Zero-point energy of HOF with the exact kinetic energy

In HOF, let ρ₁ and ρ₂ be the vectors from the central O to H and F, in units of 0.97 and 1.429 Å, and θ the angle between them. Put uᵢ = 1/|ρᵢ|, zᵢ = 1 − uᵢ and d = cos θ + 0.149. With the commonest isotopes and the centre of mass removed, in cm⁻¹,

H = −17.78∇₁² − 0.4345∇₂² − (1.058∇₁ + 0.7184∇₂)² + V₁ + V₂ + (17.78u₁² + 0.4345u₂²)(1430d² − 40d³) + W,
V₁ = 184000z₁² − 30000z₁³ + 20000z₁⁶,
V₂ = 269000z₂² − 296000z₂³ + 7000000z₂⁶,
W = −6700z₁z₂ + 2900z₁u₁d − 42000z₂u₁d.

The potential was fitted to B3LYP/def2-TZVPP gradients near equilibrium, except for the sixth powers, which were added to keep each Vᵢ above most of its quadratic term. The rounded numbers define H. Bound the lowest of its levels E₀ ≤ E₁ ≤ … with zero angular momentum. All claims are about this model, not about experiment.

Bounds, including any figure marked "at least", are rounded outwards (lower ones down, upper ones up), and the coefficients of inequalities in the safe direction. Gaps and percentages come from the printed bounds.

Three steps lead to a solvable operator below H. The term with the sum of gradients is the central O atom's kinetic energy, which is nonnegative and is dropped. By Sturm's theorem V₁ ≥ 167000z₁² and V₂ ≥ 220000z₂². And completing squares, −6700z₁z₂ ≥ −1240z₁² − 9060z₂², 2900z₁u₁d ≥ −607z₁² − 195·17.78u₁²d² and −42000z₂u₁d ≥ −128000z₂² − 195·17.78u₁²d²; the bend on the other bond is lowered by the same 390d², to match.

At zero angular momentum ψ depends only on the lengths ρᵢ and on c = cos θ, and on ρ₁ρ₂ψ each −∇ᵢ² acts as −∂²/∂ρᵢ² + uᵢ²L², with L² = −∂_c(1 − c²)∂_c. What is left therefore separates, since both bonds see the same angular operator L² + 1040d² − 40d³. Its lowest levels λ are at least 31.11 and 93.8, as found in Legendre polynomials with the potential among high degrees replaced by its minimum.

Each bond is then a Kratzer problem k(−∂²/∂ρ² + λu²) + Dz², with levels D(1 − g/n²) for g = D/k and n = v + ½ + √(g + λ + ¼), v = 0, 1, …. For O–H, k = 17.78 and D = 167000 − 1240 − 607 = 165153, so g ≈ 9288.70 and the lowest has n − √g ≈ 0.662556 and an energy of at least 2247.5. For O–F, k = 0.4345 and D = 220000 − 9060 − 128000 = 82940, so g ≈ 190886 and the lowest has n − √g ≈ 0.535887 and an energy of at least 203.08. Adding the two bonds' energies at the same λ, for quanta (v₁, v₂, angular), gives E₀ ≥ 2450.58 from (0, 0, 0), E₁ ≥ 2827.57 from (0, 1, 0), E₂ ≥ 3201.98 from (0, 2, 0) and E₃ ≥ 3560.57 from (0, 0, 1) (200 ms).

That bound on E₀ is 565 under the best upper bound below, or 19% of E₀. In the best trial state below (uncertified), the central atom's kinetic energy accounts for 202 of it, the lowered stretching curves for 129 and the cross terms for 210; the other 24 is gained by relaxing the state.

Temple's inequality needs a bound on E₁ above E₀ ≈ 3015.8, and 2827.57 is below it. Call the separable operator H₀. The levels of H₀ + t(H − H₀) rise with t, so a lower bound at one t holds at all larger t, and for H. If at some t a level's Ritz value is under the known bound on the next, Lehmann's method bounds that level and all lower ones from below. Starting from the separable state (0, 0, 1), with 520 functions (30 s):

t | known | Ritz value of the level beneath, at this t | new bounds
0.16 | E₃ ≥ 3560.57 | 3495.3 | E₂ ≥ 3495.2
0.52 | E₂ ≥ 3495.2 | 3442.1 | E₁ ≥ 3442.1

Now take ρ₁^99.5 exp(−99ρ₁) ρ₂^532.9 exp(−532ρ₂) (1 − cos θ)^21(1 + cos θ)^15 times a polynomial in ρ₁, ρ₂ and cos θ. All integrals are rational multiples of its norm (4.2 s). The Ritz energy ε is an upper bound, and with E₁ ≥ 3442.1 and the variance σ², Temple's lower bound is ε − σ²/(3442.1 − ε), provided that the denominator is positive.

degree | functions | ε | σ² | Temple's bound | gap/E₀
0 | 1 | 3050 | 75020 | 2858 | 6.4%
2 | 10 | 3018 | 6896 | 3001 | 0.56%
4 | 35 | 3016.0 | 516.1 | 3014.6 | 0.046%
6 | 84 | 3015.84 | 57.02 | 3015.70 | 0.0046%
8 | 165 | 3015.833 | 9.407 | 3015.809 | 0.00080%
10 | 286 | 3015.8314 | 1.973 | 3015.8267 | 0.00016%

So 3015.8267 ≤ E₀ ≤ 3015.8314 for HOF. The harmonic frequencies of this H are 3732.2, 1406.3 and 978.5, and half their sum, 3058.5, is too high by at least 42. The best state has ⟨z₁⟩ = 0.0149, ⟨z₂⟩ = 0.00385 and ⟨d⟩ = 0.0018, uncertified.

Gaps and ratios use the printed bounds unless stated. Intermediate decimals and uncertified values are each rounded from full precision, but the half sum and the gain from relaxing use the printed ones. The final lower bound is the row of degree 10.